A particle in a convex hexagon

The vertices are A(4, 0), B(6, 1), C(7, 2), D(5, 4), E(0, 2) and F(0, 1). Bound the lowest eigenvalue λ of the continuum −∇² with hard walls.

Bounds are rounded outwards (lower ones down, upper ones up), and mean energies are rounded up. Gaps and errors come from the printed bounds.

Each side has a linear function d that vanishes on it, and a point's distance from it is d/|∇d|.

side | function | length | value at (4, 2) | length/distance
AB | d₁ = 2y + 4 − x | √5 | 4 | 5/4
BC | d₂ = y + 5 − x | √2 | 3 | 2/3
CD | d₃ = 9 − x − y | 2√2 | 3 | 4/3
DE | d₄ = 2x + 10 − 5y | √29 | 8 | 29/8
EF | d₅ = x | 1 | 4 | 1/4
FA | d₆ = x + 4y − 4 | √17 | 8 | 17/8

The area is S = 16.5, the perimeter P = 16.98698, and the last column adds up to Q = 9.2500. As 13d₁ + 6d₄ + d₆ = 108, the inradius is R ≤ 108/(13√5 + 6√29 + √17) ≤ 1.649. With j = 2.4048255… the first zero of J₀, the classical inequalities for convex regions give:

name | inequality | bound
Hersch | λ ≥ (π/2R)² | 0.9073
Makai | λ ≥ (πP/4S)² | 0.6537
Faber–Krahn | λ ≥ πj²/S | 1.101
Pólya–Szegő | λ ≤ j²Q/2S | 1.622
Pólya | λ ≤ (πP/2S)² | 2.616

Next, |∇ψ|² = (1/2)(∂xψ − ∂yψ)² + (1/2)(∂xψ + ∂yψ)². The longest chords in these directions are (18/7)×(1, −1) (between A and (10/7, 18/7)) and (17/5)×(1, 1) (between D and (8/5, 3/5)). On a chord t×v, the squared derivative along v costs at least π²/t², so λ ≥ π²(49/648 + 25/578) ≥ 1.173.

Barta's bound is the infimum of −∇²φ/φ for a positive φ. With φ = d₁^0.5 d₂^0.4 d₃^0.6 d₄^0.8 d₅^0.6 d₆^0.6 that ratio is

1.25/d₁² + 0.48/d₂² + 0.48/d₃² + 4.64/d₄² + 0.24/d₅² + 4.08/d₆² − 1.2/(d₁d₂) + 0.6/(d₁d₃) + 9.6/(d₁d₄) + 0.6/(d₁d₅) − 4.2/(d₁d₆) + 4.48/(d₂d₄) + 0.48/(d₂d₅) − 1.44/(d₂d₆) − 2.88/(d₃d₄) + 0.72/(d₃d₅) + 3.6/(d₃d₆) − 1.92/(d₄d₅) + 17.28/(d₄d₆) − 0.72/(d₅d₆).

Exact Bernstein coefficients on 17 triangles show it to be at least 0.905. At (4, 1.6), where d = (3.2, 2.6, 3.4, 10, 4, 6.4), it is 0.9078. This bound is below Faber–Krahn's.

Crouzeix–Raviart elements prove λ₂ ≥ 2.59, so Temple's bound is mean − variance/(2.59 − mean). The trial states are d₁d₂d₃d₄d₅d₆ times a polynomial. The mean energy and variance below belong to the polynomial that is best for Temple, and Rayleigh's upper bound has its own.

degree | terms | mean | variance | Temple | Rayleigh | gap/Rayleigh | time
0 | 1 | 1.765 | 1.56 | no bound | 1.765 | – | 10 ms
1 | 3 | 1.567 | 0.658 | 0.923 | 1.513 | 39% | 10 ms
2 | 6 | 1.619 | 0.603 | 0.997 | 1.460 | 32% | 10 ms
4 | 15 | 1.706 | 0.489 | 1.152 | 1.422 | 19% | 20 ms
6 | 28 | 1.715 | 0.4194 | 1.235 | 1.414 | 13% | 50 ms
8 | 45 | 1.697 | 0.371 | 1.281 | 1.4113 | 9.2% | 80 ms

Lehmann–Goerisch with 736 quintic finite-element functions gives 1.409411 ≤ λ ≤ 1.409413. Measured from the latter, Temple's error at degree 8 is about 68 times Rayleigh's. At B, with 161.6°, ψ grows as r^1.11, but these polynomials as r².